Quantum Max Cut on a graph with 7 vertices and 12 edges

On 7 qubits, hᵢⱼ = (1 − SWAPᵢⱼ)/2 projects on a singlet. Bound the top eigenvalue λ of Σ hᵢⱼ over the 12 edges 1–2, 1–7, 2–3, 3–4, 3–5, 3–6, 4–5, 4–6, 4–7, 5–6, 5–7, 6–7.

Bounds are rounded outwards (lower ones down, upper ones up). Percentages come from the printed bounds, and the share of λ that the matching achieves is rounded down.

Any state's score bounds λ from below. A maximum cut, {1,3,6,7} | {2,4,5}, misses 1–7, 3–6, 4–5, 6–7, and scores 8/2 as a product state. Singlets on the matching 1–7, 3–6, 4–5 leave 1/4 on the other edges, and score 3 + 9/4 = 5.25.

From above, a star of d edges has Σh ≤ (d+1)/2, so the positive parts of 2⟨h⟩ − 1 form a fractional matching. Its dual, yᵢ + yⱼ ≥ 1 with y = 1/2 on every vertex, gives λ ≤ (12 + 3.5)/2 = 7.75.

Squares of Hermitian operators are nonnegative, and expand by h² = h and {hᵢⱼ, hᵢₖ} = (hᵢⱼ + hᵢₖ − hⱼₖ)/2. Images are under the 12 symmetries generated by (5 6), (4 5) and (1 2)(3 7).
  (3 − 2(h₁₂ + h₁₇))² = 9 − 6(h₁₂ + h₁₇) − 2h₂₇, weight 21, 2 images
  (9 − 4(h₃₄ + h₄₇) − 6(h₄₅ + h₄₆))² = 81 − 24(h₃₄ + h₄₇) − 30(h₄₅ + h₄₆) − 12(h₃₅ + h₃₆ + h₅₇ + h₆₇) − 8h₃₇ − 18h₅₆, weight 2, 3 images
  (8 − 3h₁₇ − 4(h₄₇ + h₅₇ + h₆₇))² = 64 − 21h₁₇ − 26(h₄₇ + h₅₇ + h₆₇) − 6(h₁₄ + h₁₅ + h₁₆) − 8(h₄₅ + h₄₆ + h₅₆), weight 6, 2 images
The weighted sum is ≥ 0, with constant 2×21×9 + 3×2×81 + 2×6×64 = 1632. Dropping non-edges, each coefficient of −h should reach 252:
  1–2: 2×21×6 = 252
  1–7, 2–3: 21×6 + 6×21 = 252
  3–4, 3–5, 3–6, 4–7, 5–7, 6–7: 2×24 + 2×2×12 + 6×26 = 252
  4–5, 4–6, 5–6: 2×2×30 + 2×18 + 2×6×8 = 252
So λ ≤ 1632/252 < 6.4762.

Diagonalization certifies 5.61803 ≤ λ ≤ 5.61804. Measured from the lower end, the stars are 38% off and these squares 15%. At level k of a hierarchy, a semidefinite program finds the best sum of squares of degree-k polynomials in Paulis or swaps:
  Pauli level 1 (7 moments): λ ≤ 6.9964, 25% off
  swap level 1 (26 moments): λ ≤ 6.0197, 7.1% off
  Pauli level 2 (26 moments): λ ≤ 5.8928, 4.9% off
  swap level 2 (41 moments, 0.2 s): λ ≤ 5.61804, <0.001% off

Uncertified ⟨h⟩ at swap level 1 (in brackets, one of several top eigenstates, symmetrized), for one edge of each symmetry class: 0.74 (0.60) on 1–2, 0.58 (0.64) on 1–7, 0.48 (0.37) on 3–4, 0.42 (0.50) on 4–5. The relaxation puts 7.784 on the 21 pairs within {1…7}, where a total spin ≥ 1/2 allows (7 − 1)(7 + 3)/8 = 7.5. That constraint alone gives 5.9195, closing 25% of the gap. Summed before rounding, the relaxation puts 4.126 on 3–4, 3–5, 3–6, 4–5, 4–6, 4–7, 5–6, 5–7, 6–7, whose top eigenvalue is ≈ 4.000. That constraint alone gives 5.9984, closing 5% of the gap.

Total spin 7/2 scores 0. For each lower total spin S, the top eigenvalue, and its bound from swap level 1 with ⟨hS²⟩ = S(S+1)⟨h⟩ imposed:
  S = 5/2, irrep [6,1], dimension 7 − 1 = 6: x/2 ≈ 2.896, where x² − 7x + 7 = 0; bound 2.896
  S = 3/2, irrep [5,2], dimension 21 − 7 = 14: x/2 ≈ 5.016, where x⁴ − 24x³ + 199x² − 660x + 696 = 0; bound 5.026
  S = 1/2, irrep [4,3], dimension 35 − 21 = 14: x/2 ≈ 5.618, where x² − 18x + 76 = 0; bound 5.837
Only S = 1/2 has a bound reaching λ.

By the printed squares alone, the matching achieves 5.25/6.4762 ≥ 81.0% of λ.